Spin conditions in density-matrix bounds: CoC, (11e, 9o)

The bond length is set to 1.55 Å. H is the Coulomb Hamiltonian of 11 electrons in the 9 natural orbitals of a CASSCF/def2-TZVP solution, averaged equally over ²A₁ and ⁴B₁, with 11 inner orbitals (7 a₁, 2 b₁, 2 b₂) kept full. This finite model is defined by its integrals in double precision, and its lower bounds say nothing about the continuum.

Orbitals (C2v labels; main atomic weights):
1 (a₁): Co 3dδ
2 (b₂): π; Co 3d 65%, C 2p 34%
3 (a₁): σ; Co 3d 63%, C 2p 32%
4 (b₁): π; Co 3d 66%, C 2p 33%
5 (a₂): Co 3dδ
6 (a₁): σ; Co 4s 75%, C 2p 11%
7 (b₂): π*; C 2p 62%, Co 3d 34%
8 (b₁): π*; C 2p 64%, Co 3d 32%
9 (a₁): σ*; C 2p 54%, Co 3d 25%

The determinant Φ with occupations |222221000⟩ and unpaired spins up lies at −1418.7751 hartree. E is H's lowest doublet eigenvalue, in millihartree (mEh) from there, and −E will be called the correlation energy. How much does each way of imposing the spin tighten the lower bound, and can the bounds order the doublet and the quartet of this H?

Energy bounds are rounded outwards (lower ones down, upper ones up). The gaps and percentages that follow come from the printed numbers.

⟨H⟩ is linear in the one- and two-electron density matrices (the moments), so its minimum under conditions that every state obeys is a lower bound, here certified in interval arithmetic. The minimizing moments are called the optimum. With annihilators a, occupations n = a†a and their total N, ⟨B†B⟩ ≥ 0 for any linear combination B of monomials aa (D), a†a† (Q) or a†a (G). For aaa (T1) or a†aa (T2), the three-electron terms cancel in ⟨B†B + BB†⟩ ≥ 0. T2′ is ⟨B†B + CC†⟩ ≥ 0, where C is of type a†aa and B adds single annihilators to it.

Full CI (1,536 ²A₁ functions) gives a state Ψ with the leading weights |222221000⟩ 0.725, |202221200⟩ 0.038, |222021020⟩ 0.033, |212121110⟩ 0.029, |221121011⟩ 0.022, |211221101⟩ 0.021 and occupations 1.970, 1.790, 1.853, 1.803, 1.971, 1.014, 0.237, 0.222, 0.140. Another doublet lies only about 29 mEh higher, so an optimum may resemble a mixture of states more than Ψ. Ψ proves E ≤ −364.45 and is numerically exact, so a lower bound's gap to that is its own slack. The lowest quartet (⁴B₁, led by |222211100⟩ 0.788, |222011120⟩ 0.032) is at most −340.49 and the lowest sextet (⁶A₁, led by |122211110⟩ 0.647, |212121110⟩ 0.084) is at most −236.2.

With only ⟨X(N − 11)⟩ = 0, for X = 1 or a†a, every spin is admitted. ⟨X(S_z − 1/2)⟩ = 0 admits every S ≥ 1/2. ⟨S²⟩ = 3/4 can also be put on spin-averaged moments. One can also fix ⟨S²⟩ together with any S_z of the doublet. In the top component, S_z = 1/2, which is Ψ's and has 6 ↑ and 5 ↓ electrons, ⟨S₋S₊⟩ = 3/4 − 1/2×3/2 = 0, so ⟨XS₊⟩ = 0 as well.

Lower bounds on E, with gaps over the correlation energy (– was not run):
imposed | moments | DQG | DQG+T1 | DQG+T1+T2′ | seconds | ⟨S²⟩ at DQG
no spin | 498 | −413.4 (13%) | −401.3 (10%) | −374.05 (2.6%) | 0.5/1/7.2 | 1.45
S², averaged | 498 | −412.1 (13%) | −400.7 (9.9%) | −373.25 (2.4%) | 0.4/0.9/7.4 | 0.75
S_z = 1/2 alone | 1,279 | −408.2 (12%) | −396.9 (8.9%) | – | 2.9/5.1 | 1.73
S², S_z = 1/2, S₊ | 1,279 | −403.8 (11%) | −394.0 (8.1%) | −372.07 (2.1%) | 2.6/5.0/42 | 0.75

The top component closes 17% of the averaged DQG gap.

With S_z = 1/2 alone, the DQG optimum breaks ⟨XS₊⟩ = 0 for X = a†₆↓a₆↑.
term of XS₊ | Ψ | that optimum
a†₁↑a†₆↓a₆↑a₁↓ | 0.000 | 0.044
a†₂↑a†₆↓a₆↑a₂↓ | 0.001 | −0.005
a†₃↑a†₆↓a₆↑a₃↓ | 0.001 | 0.021
a†₄↑a†₆↓a₆↑a₄↓ | 0.001 | 0.003
a†₅↑a†₆↓a₆↑a₅↓ | 0.000 | 0.071
n₆↓ − n₆↑n₆↓ | 0.001 | 0.156
a†₆↓a†₇↑a₇↓a₆↑ | −0.001 | 0.090
a†₆↓a†₈↑a₈↓a₆↑ | −0.002 | 0.015
a†₆↓a†₉↑a₉↓a₆↑ | −0.002 | −0.056
sum | −0.001 (0 before rounding) | 0.339

Even in the top component, the DQG optimum violates T1, for example on orbitals 3, 6 [σ] and 9 [σ*]. For B = a₉↓a₆↓a₃↓ (braces are anticommutators), {B†, B} = n₃↓n₆↓n₉↓ + (1−n₃↓)(1−n₆↓)(1−n₉↓) = 1 − n₃↓ − n₆↓ − n₉↓ + n₃↓n₆↓ + n₃↓n₉↓ + n₆↓n₉↓ has the mean 0.005 in Ψ, but −0.041 in that optimum. Alone, this inequality gives E ≥ −403.1, closing 1.8% of the gap.

There too, the DQG optimum violates T2, for example on orbitals 1 [Co 3dδ], 4 [π], 6 [σ] and 8 [π*]. Take B₁ = a†₁↓a₈↑a₄↑ and B₂ = a†₆↓a₈↑a₄↑.
rounded mean of | Ψ | DQG
{B₁†, B₁} = (1−n₁↓)n₄↑n₈↑ + n₁↓(1−n₄↑)(1−n₈↑) = n₁↓ − n₁↓n₄↑ − n₁↓n₈↑ + n₄↑n₈↑ | 0.012 | 0.017
{B₂†, B₂} = n₄↑(1−n₆↓)n₈↑ + (1−n₄↑)n₆↓(1−n₈↑) | 0.021 | 0.011
{B₁†, B₂} = −[n₄↑n₈↑ − (1−n₄↑)(1−n₈↑)]a†₆↓a₁↓ = (1 − n₄↑ − n₈↑)a†₆↓a₁↓ | 0.000 | −0.045
In the last column the cross term's size exceeds the Cauchy–Schwarz limit √(0.017×0.011) = 0.014. For B = B₁ + B₂, ⟨B†B + BB†⟩ = 0.017 + 0.011 − 2×0.045 = −0.062, against 0.033 in Ψ. Alone, this 2×2 block gains next to nothing.

With averaged moments, the DQG optimum violates T1, for example on orbitals 3, 6 [σ] and 9 [σ*]. For B = a₉↑a₆↑a₃↑, {B†, B} = n₃↑n₆↑n₉↑ + (1−n₃↑)(1−n₆↑)(1−n₉↑) = 1 − n₃↑ − n₆↑ − n₉↑ + n₃↑n₆↑ + n₃↑n₉↑ + n₆↑n₉↑ has the mean 0.006 in the averaged Ψ, but −0.031 in that optimum.

The quartet is bounded with averaged moments and ⟨S²⟩ = 15/4. With the top component's bounds and the two trial energies, that encloses its height above the doublet.
conditions | quartet ≥ | at least | at most
DQG | −404.7 | −404.7 − (−364.45) = −40.25 | −340.49 − (−403.8) = 63.31
DQG+T1 | −385.9 | −385.9 − (−364.45) = −21.45 | −340.49 − (−394.0) = 53.51
DQG+T1+T2′ | −362.2 | −362.2 − (−364.45) = 2.25 | −340.49 − (−372.07) = 31.58
DQG+T1+T2′ proves that the doublet is the lower of the two in these orbitals.